Lower bounds from spin-reflection positivity for [5]dendralene in the Hubbard model

The molecule is C₁₀H₁₂, with the SMILES C=CC(=C)C(=C)C(=C)C=C. Its 10 carbons, numbered in that order, have one π orbital each, and the nine bonds are 1–2–3–4, 5–6, 7–8, 9–10, 3–5, 5–7 and 7–9. The Hamiltonian is H = −Σ tᵢⱼhᵢⱼ + U Σ nᵢ↑nᵢ↓, where hᵢⱼ = Σσ (c†ᵢσ cⱼσ + h.c.) hops along a bond. The hopping tᵢⱼ is 0.9 on 2–3, 3–5, 5–7 and 7–9, and 1.1 on the other bonds, with U = 4.

E(M) is the lowest energy of this finite lattice model with 10 π electrons and Sᶻ = M, that is, with total spin at least M. We certify these energies and the spin gap.

Bounds are rounded outwards (lower ones down, upper ones up), unless marked ≈. Differences and percentages come from the printed numbers, and errors marked < are rounded up.

Atoms 1, 3, 6, 7 and 10 form one sublattice, against five in the other, and we start from half the difference, M = 0. Exchange particles and holes for the down spins, with a sign on one sublattice. A state becomes a 252×252 matrix W, indexed by the occupations a of five up electrons and b of five down holes. H acts as L(W) = TW + WT + D∘W, where T is the spinless hopping, ∘ multiplies entries, and D(a, b) = 20 − 4a·b. The cross term is minus a Gram matrix.

Replacing a Hermitian W by |W| can't raise that term and changes no other, so some lowest state has W₀ ⪰ 0 (Lieb). If W ≻ 0 and L(W) ⪰ eW, then E(0) tr(W₀W) = tr(W₀L(W)) ≥ e tr(W₀W). This matrix form of Barta's bound needs only 252×252 factorizations for 63,504 amplitudes. The Hückel levels are ±2.128, ±1.638, ±1.100, ±0.738 and ±0.569. W = 1 has L(W) = 2T, so the lowest five give e ≈ 2×(−6.173) = −12.346. The best determinant found gives −4.34772 and a converged Lanczos vector −5.74007. Errors below are measured from the latter, as shares of the correlation energy between the two, 1.39235.

The matrix exp(−βT) is a projected spin-density-wave state, and multiplying its entries by exp(−gD), a Gutzwiller factor, keeps it positive. With tr W² = 1 and δ = 10⁻⁷ added to the diagonal, the largest e and the Rayleigh quotient bracket E(0) (a dash is below −100):

β | g = 0 | g = 0.05 | g = 0.1 | g = 0.2 | g = 0.3
0.3 | [−7.3, −4.0] | [−8.0, −3.6] | [−8.6, −3.2] | [−9.6, −2.3] | [−10.4, −1.6]
0.5 | [−16, −4.6] | [−6.41, −4.6] | [−7.1, −4.3] | [−8.4, −3.5] | [−9.5, −2.6]
0.7 | [−47, −4.5] | [−14.6, −4.93] | [−6.21, −4.95] | [−7.6, −4.3] | [−8.8, −3.3]
1.5 | [–, −3.2] | [−49, −4.4] | [−20, −5.20] | [−7.2, −5.49] | [−7.8, −4.7]
3 | [–, −2.4] | [−73, −3.8] | [−31, −4.87] | [−13.2, −5.54] | [−9.6, −4.99]
10 | [–, −2.3] | [–, −3.8] | [−70, −4.80] | [−58, −5.51] | [−54, −4.99]

The best lower bound here, at β = 0.7 and g = 0.1, errs by 34%, and the best upper bound, at β = 3 and g = 0.2, by 14%. The latter state's own lower bound is worse than that of W = 1. Lanczos vectors grown from W = 1 needn't be positive, so δ is tuned for their lower bounds.

steps | least eigenvalue of W | δ | E(0) ≥ | error | E(0) ≤ | error
4 | −0.03 | 0.1 | −7.63 | 136% | −4.612 | 81%
8 | −0.02 | 0.1 | −7.68 | 139% | −5.583 | 11%
12 | −0.004 | 0.03 | −8.86 | 224% | −5.7357 | 0.31%
16 | −2×10⁻⁴ | 0.003 | −8.13 | 172% | −5.73996 | 0.0079%
24 | 3×10⁻⁷ | 3×10⁻⁵ | −5.837 | 7.0% | −5.74007 | <0.0008%

After 69 Lanczos steps, W's eigenvalues begin 0.711, 0.326, 0.295, 0.259 and 0.230. With δ = 10⁻⁹ it proves −5.74009 ≤ E(0) ≤ −5.74007, in 0.4 s. Other sectors go the same way.

M | size of W | free electrons | E(M) ≥ | E(M) ≤ | E(M) − E(M − 1)
0 | 252 | −12.346 | −5.7401 | −5.7400 | –
1 | 210 | −11.208 | −5.1307 | −5.1306 | [0.6093, 0.6095]
2 | 120 | −9.732 | −4.3963 | −4.3962 | [0.7343, 0.7345]
3 | 45 | −7.532 | −3.4060 | −3.4059 | [0.9902, 0.9904]
4 | 10 | −4.256 | −1.9065 | −1.9064 | [1.4994, 1.4996]
5 | 1 | 0.000 | 0.0000 | 0.0000 | [1.9064, 1.9065]

So the ground state is a singlet, and the lowest state of higher spin is 0.6093 to 0.6095 above it, against 1.138 for free electrons.